Ground-state conditions on ⟨X⟩ for the transverse-field Ising antiferromagnet on the bilayer kagome lattice, J = (1, 0.5), h = 2

Spins 1/2 with Pauli matrices X, Y, Z sit on the infinite bilayer kagome lattice. Its 2D cell has six sites (A1 to A6), and A2(0,1) is A2 shifted by (0,1) cells. Each cell's 15 bonds form two symmetry classes:
class 1, J₁ = 1: A1–A2, A1–A2(0,1), A1–A3, A1–A3(−1,1), A2–A3, A2–A3(−1,0), A4–A5, A4–A5(−1,1), A4–A6, A4–A6(0,1), A5–A6, A5–A6(1,0) (in a layer, making separate nets)
class 2, J₂ = 0.5: A1–A4, A2–A6, A3–A5 (rungs, making dimers)
H = Σ J ZᵢZⱼ − h Σ Xᵢ counts each bond once, with h = 2. Bound x, the mean of ⟨X⟩ over the sites, from both sides, for every periodic state that has the least energy per site, e.

Bounds and ranges are rounded outwards (lower ends down, upper ends up). Widths and percentages come from the printed numbers.

Let z₁, z₂ be the means of ⟨ZZ⟩ over each class and x that of ⟨X⟩ over the sites. Then e = 2z₁ + 0.25 z₂ − 2x. A ground state is stationary, ⟨[H, O]⟩ = 0 for any local O. It is also stable, ⟨P†[H, P]⟩ ≥ 0, as no local operator P can lower its energy (Bratteli–Kishimoto–Robinson). Both conditions are linear in the state, so they survive averaging over symmetries.

Call A1 site 0 and its neighbours A2, A3, A2(0,1), A3(−1,1), A4 sites 1 to 5. Then
  [H, Z₀]/2i = 2Y₀
  [H, Y₀]/2i = −2Z₀ − X₀Z₁ − X₀Z₂ − X₀Z₃ − X₀Z₄ − 0.5 X₀Z₅
For P = aZ₀ + ibY₀, stability reads a²(2x) + 2ab(2) + b²(2x − 4z₁ − 0.5 z₂) ≥ 0 for all real a and b. So x > 0 and, since |⟨ZZ⟩| ≤ 1, the determinant gives 2x² + 4.5 x ≥ 2. That alone proves x ≥ 0.380.
Stationarity of Y₀Z₁, with equivalent strings merged, is
  −x + 2⟨Y₀Y₁⟩ − 2z₁ − ⟨X₀Z₁Z₂⟩ − ⟨X₀Z₁Z₃⟩ − ⟨X₀Z₁Z₄⟩ − 0.5 ⟨X₀Z₁Z₅⟩ = 0.

Any state bounds e from above. These repeat a unit along the given cell vectors, perhaps with commuting or disjoint gates on top, so that interval arithmetic can evaluate them on the infinite lattice.
optimized unit | repeated by | e ≤
six unentangled spins | (1,0) (0,1) | −2.0333
six spins with 15 commuting gates exp(−iθSᶻSᶻ), one a bond, in local axes | (1,0) (0,1) | −2.1987
two 12-site clusters | (2,0) (0,2) | −2.1483
two 12-site clusters joined by six 4-site gates | (2,−2) (1,1) | −2.1964

The matrix ⟨P†Q⟩ over any list of operators is positive semidefinite in every state. A ground state averaged over symmetries keeps its energy, so entries can be equated under translations and 24 point operations, and many vanish or coincide by spin symmetries and time reversal. Optimizing over the remaining entries, or moments, is a semidefinite program, whose dual certificate is verified in interval arithmetic. The list is centred on A1, with 1 included, and reach is the sum of an operator's sites' distances from the centre, in bonds. This positivity uses X, Y, Z to reach 2 (54); H's own bond strings to reach 4 (29); other Pauli strings on bonds to reach 2 (56); products of spins two steps apart to reach 2 (180). Stability uses X, Y, Z to reach 2 (54); bond strings to reach 1 (45). The equations come from those short products O of two listed operators whose commutator needs no new moment. Each row minimizes and maximizes x, and also e where no trial energy is assumed.
row | constraints | moments | equations | x | width, of the possible 2 | e | seconds for x
1 | positivity, and e at most the unentangled state's | 1055 | 0 | 0.632 to 1.000 | 18% | ≥ −2.2296 | 3
2 | positivity, and e at most the best trial state's | 1055 | 0 | 0.806 to 0.959 | 7.7% | ≥ −2.2296 | 3
3 | positivity and stationarity, with no trial state | 1055 | 21 | −0.864 to 0.921 | 89% | −2.2295 to 2.7050 | 3
4 | row 3, and stability for P on one site | 1055 | 21 | 0.749 to 0.921 | 8.6% | −2.2295 to −2.0148 | 4
5 | row 3, and stability for sums of one-site operators | 1110 | 36 | 0.807 to 0.916 | 5.5% | −2.2281 to −2.1342 | 5
6 | row 5, with bond strings in those sums | 1316 | 90 | 0.880 to 0.914 | 1.7% | −2.2279 to −2.2076 | 5
7 | row 6 without stationarity | 1316 | 0 | 0.869 to 0.919 | 2.5% | −2.2296 to −2.2050 | 5
8 | row 6, and e at most the best trial state's | 1316 | 90 | 0.880 to 0.914 | 1.7% | ≥ −2.2279 | 6
9 | row 8 with longer lists | 3420 | 240 | 0.889 to 0.909 | 1.0% | ≥ −2.2256 | 88

Row 9 takes X, Y, Z to reach 3 (120); three-spin products to reach 2 (270) for positivity and X, Y, Z to reach 3 (120) for stability. The trial energy alone (row 2) leaves a window of 0.153, stability and stationarity alone (row 6) leave 0.034, and together (row 8) they leave 0.034. With no wavefunction at all, the conditions prove e ≤ −2.2076, which beats every trial state here.

The rows' certificates aren't printed. Row 9 gives the best lower bound on e, and row 6 the best upper one. So −2.2256 ≤ e ≤ −2.2076, which is 0.1743 to 0.1923 below the unentangled state's −2.0333.
The result is 0.889 ≤ x ≤ 0.909, from row 9. The unentangled state has 0.867, which is ruled out, and the best trial state has 0.930, which is ruled out. Row 8 also bounds other symmetry-averaged means:
mean | proved range
z₁ | −0.198 to −0.174
z₂ | −0.238 to −0.151
ZZ on A1–A5 (2 steps apart) | 0.047 to 0.104
ZZ on A1–A2(1,0) (2 steps apart) | −0.034 to 0.149
ZZ on A1–A1(1,0) (3 steps apart) | −0.178 to 0.141
ZZ on A1–A5(−1,0) (3 steps apart) | −0.158 to 0.086

At other fields, row 6 needs no trial state to give:
h | x | e | width of e's range, relative to its lower end
0.5 | 0.311 to 0.723 | −1.0945 to −0.7966 | 27%
1 | 0.562 to 0.812 | −1.4092 to −1.2782 | 9.3%
1.5 | 0.758 to 0.874 | −1.7951 to −1.7406 | 3.0%
2.5 | 0.928 to 0.939 | −2.6858 to −2.6783 | 0.28%
3 | 0.950 to 0.955 | −3.1573 to −3.1539 | 0.11%
4 | 0.971 to 0.973 | −4.1207 to −4.1197 | 0.024%